The Jordan–Wigner solution of the XY model in a field on a pentagon

Each site has a spin ½ with Pauli matrices X, Y, Z, and a string is a product of these. Enclose the lowest eigenvalue E₀ of
  (a) H = −2X₁X₂ − 2X₂X₃ − 2X₃X₄ − 2X₄X₅ − 2X₁X₅ + Y₁Y₂ + Y₂Y₃ + Y₃Y₄ + Y₄Y₅ + Y₁Y₅ − Z₁ − Z₂ − Z₃ − Z₄ − Z₅
  (b) H = X₁X₂ + X₂X₃ + X₃X₄ + X₄X₅ + X₁X₅ + 2Y₁Y₂ + 2Y₂Y₃ + 2Y₃Y₄ + 2Y₄Y₅ + 2Y₁Y₅ − Z₁ − Z₂ − Z₃ − Z₄ − Z₅
  (c) H = −X₁X₂ + X₂X₃ + X₃X₄ − X₄X₅ − X₁X₅ + Y₁Y₂ + Y₂Y₃ + Y₃Y₄ + Y₄Y₅ − Y₁Y₅ − 2Z₁ − 3Z₂ − 2Z₃ − 3Z₄ − 2Z₅

Bounds, including intermediate ones, are rounded outwards (lower ones down, upper ones up). Percentages come from the rounded numbers as printed.

(a) Let aⱼ = Z₁⋯Zⱼ₋₁Xⱼ and bⱼ = Z₁⋯Zⱼ₋₁Yⱼ, which all anticommute and square to 1. The parity Π = Z₁Z₂Z₃Z₄Z₅ commutes with H. Then X₁X₂ = ia₂b₁, X₂X₃ = ia₃b₂, X₃X₄ = ia₄b₃, X₄X₅ = ia₅b₄, X₁X₅ = −ia₁b₅Π, Y₁Y₂ = ia₁b₂, Y₂Y₃ = ia₂b₃, Y₃Y₄ = ia₃b₄, Y₄Y₅ = ia₄b₅, Y₁Y₅ = −ia₅b₁Π, Z₁ = −ia₁b₁, Z₂ = −ia₂b₂, Z₃ = −ia₃b₃, Z₄ = −ia₄b₄, Z₅ = −ia₅b₅. So H = Σ Mⱼₖ iaⱼbₖ in each sector. Rotating the a's and the b's separately makes M diagonal, so the levels are Σ ±ε over its singular values ε. The level −Σε has Π = sign det M, and each change of a sign flips Π.

For Π = 1, M = [[1, 1, 0, 0, 2], [−2, 1, 1, 0, 0], [0, −2, 1, 1, 0], [0, 0, −2, 1, 1], [−1, 0, 0, −2, 1]] and MMᵀ = [[6, −1, −2, 2, 1], [−1, 6, −1, −2, 2], [−2, −1, 6, −1, −2], [2, −2, −1, 6, −1], [1, 2, −2, −1, 6]], with characteristic polynomial x⁵ − 30x⁴ + 335x³ − 1730x² + 4185x − 3844 = (x − 4)(x² − 13x + 31)². Its roots x = ε² give
  ε² = 4, so ε = 2
  ε² = 13/2 − 3√5/2, so 1.773 < ε < 1.774, twice
  ε² = 13/2 + 3√5/2, so 3.139 < ε < 3.14, twice
As det M = 62, no mode need be excited. The lowest level is at least −1.774 − 1.774 − 2 − 3.14 − 3.14 = −11.828 and at most −11.824.

For Π = −1, M = [[1, 1, 0, 0, −2], [−2, 1, 1, 0, 0], [0, −2, 1, 1, 0], [0, 0, −2, 1, 1], [1, 0, 0, −2, 1]] and MMᵀ = [[6, −1, −2, −2, −1], [−1, 6, −1, −2, −2], [−2, −1, 6, −1, −2], [−2, −2, −1, 6, −1], [−1, −2, −2, −1, 6]], with characteristic polynomial x⁵ − 30x⁴ + 335x³ − 1650x² + 3025x = x(x² − 15x + 55)². Its roots x = ε² give
  ε² = 0, so ε = 0
  ε² = 15/2 − √5/2, so 2.526 < ε < 2.527, twice
  ε² = 15/2 + √5/2, so 2.935 < ε < 2.936, twice
As det M = 0, a zero mode fixes the parity at no cost. The lowest level is at least −2.527 − 2.527 − 2.936 − 2.936 = −10.926 and at most −10.922.

So −11.828 ≤ E₀ ≤ −11.824, and the ground state has Π = 1. The term-by-term bound, −20, is 69% deeper than this lower bound.

(b) For Π = 1, M = [[1, 2, 0, 0, −1], [1, 1, 2, 0, 0], [0, 1, 1, 2, 0], [0, 0, 1, 1, 2], [−2, 0, 0, 1, 1]] and MMᵀ = [[6, 3, 2, −2, −3], [3, 6, 3, 2, −2], [2, 3, 6, 3, 2], [−2, 2, 3, 6, 3], [−3, −2, 2, 3, 6]], with characteristic polynomial x⁵ − 30x⁴ + 295x³ − 1050x² + 1265x − 484 = (x − 4)(x² − 13x + 11)². Its roots x = ε² give
  ε² = 4, so ε = 2
  ε² = 13/2 − 5√5/2, so 0.953 < ε < 0.954, twice
  ε² = 13/2 + 5√5/2, so 3.477 < ε < 3.478, twice
As det M = −22, the lowest mode must be excited. The lowest level is at least −0.954 − 2 − 3.478 − 3.478 + 0.953 = −8.957 and at most −8.953.

For Π = −1, M = [[1, 2, 0, 0, 1], [1, 1, 2, 0, 0], [0, 1, 1, 2, 0], [0, 0, 1, 1, 2], [2, 0, 0, 1, 1]] and MMᵀ = [[6, 3, 2, 2, 3], [3, 6, 3, 2, 2], [2, 3, 6, 3, 2], [2, 2, 3, 6, 3], [3, 2, 2, 3, 6]], with characteristic polynomial x⁵ − 30x⁴ + 295x³ − 1290x² + 2585x − 1936 = (x − 16)(x² − 7x + 11)². Its roots x = ε² give
  ε² = 16, so ε = 4
  ε² = 7/2 − √5/2, so 1.543 < ε < 1.544, twice
  ε² = 7/2 + √5/2, so 2.148 < ε < 2.149, twice
As det M = 44, the lowest mode must be excited. The lowest level is at least −1.544 − 2.149 − 2.149 − 4 + 1.543 = −8.299 and at most −8.295.

So −8.957 ≤ E₀ ≤ −8.953, and the ground state has Π = 1. The term-by-term bound, −20, is 123% deeper than this lower bound.

(c) For Π = 1, M = [[2, 1, 0, 0, 1], [−1, 3, 1, 0, 0], [0, 1, 2, 1, 0], [0, 0, 1, 3, 1], [1, 0, 0, −1, 2]] and MMᵀ = [[6, 1, 1, 1, 4], [1, 11, 5, 1, −1], [1, 5, 6, 5, −1], [1, 1, 5, 11, −1], [4, −1, −1, −1, 6]], with characteristic polynomial x⁵ − 40x⁴ + 552x³ − 3076x² + 5920x − 3600 = (x − 10)²(x³ − 20x² + 52x − 36). Its roots x = ε² give
  1.14 < ε < 1.15, where x³ − 20x² + 52x − 36 goes from about −0.0050 to 0.10
  1.27 < ε < 1.28, where it goes from about 0.038 to −0.092
  4.13 < ε < 4.14, where it goes from about −5.3 to 15
  ε² = 10, so ε = √10, twice
As det M = 60, no mode need be excited. The lowest level is at least −1.15 − 1.28 − √10 − √10 − 4.14 = −657/100 − 2√10 ≥ −12.895 and at most −12.864.

For Π = −1, M = [[2, 1, 0, 0, −1], [−1, 3, 1, 0, 0], [0, 1, 2, 1, 0], [0, 0, 1, 3, 1], [−1, 0, 0, −1, 2]] and MMᵀ = [[6, 1, 1, −1, −4], [1, 11, 5, 1, 1], [1, 5, 6, 5, −1], [−1, 1, 5, 11, −1], [−4, 1, −1, −1, 6]], with characteristic polynomial x⁵ − 40x⁴ + 552x³ − 3044x² + 5552x − 3136 = (x² − 12x + 16)(x³ − 28x² + 200x − 196). Its roots x = ε² give
  1.07 < ε < 1.08, where x³ − 28x² + 200x − 196 goes from about −2.2 to 0.77
  3.17 < ε < 3.18, where it goes from about 1.1 to −2.7
  4.09 < ε < 4.1, where it goes from about −4.6 to 4.0
  ε² = 6 − 2√5, so 1.236 < ε < 1.237
  ε² = 6 + 2√5, so 3.236 < ε < 3.237
As det M = 56, the lowest mode must be excited. The lowest level is at least −1.237 − 3.18 − 3.237 − 4.1 + 1.07 = −10.684 and at most −10.652.

So −12.895 ≤ E₀ ≤ −12.864, and the ground state has Π = 1. The term-by-term bound, −22, is 71% deeper than this lower bound.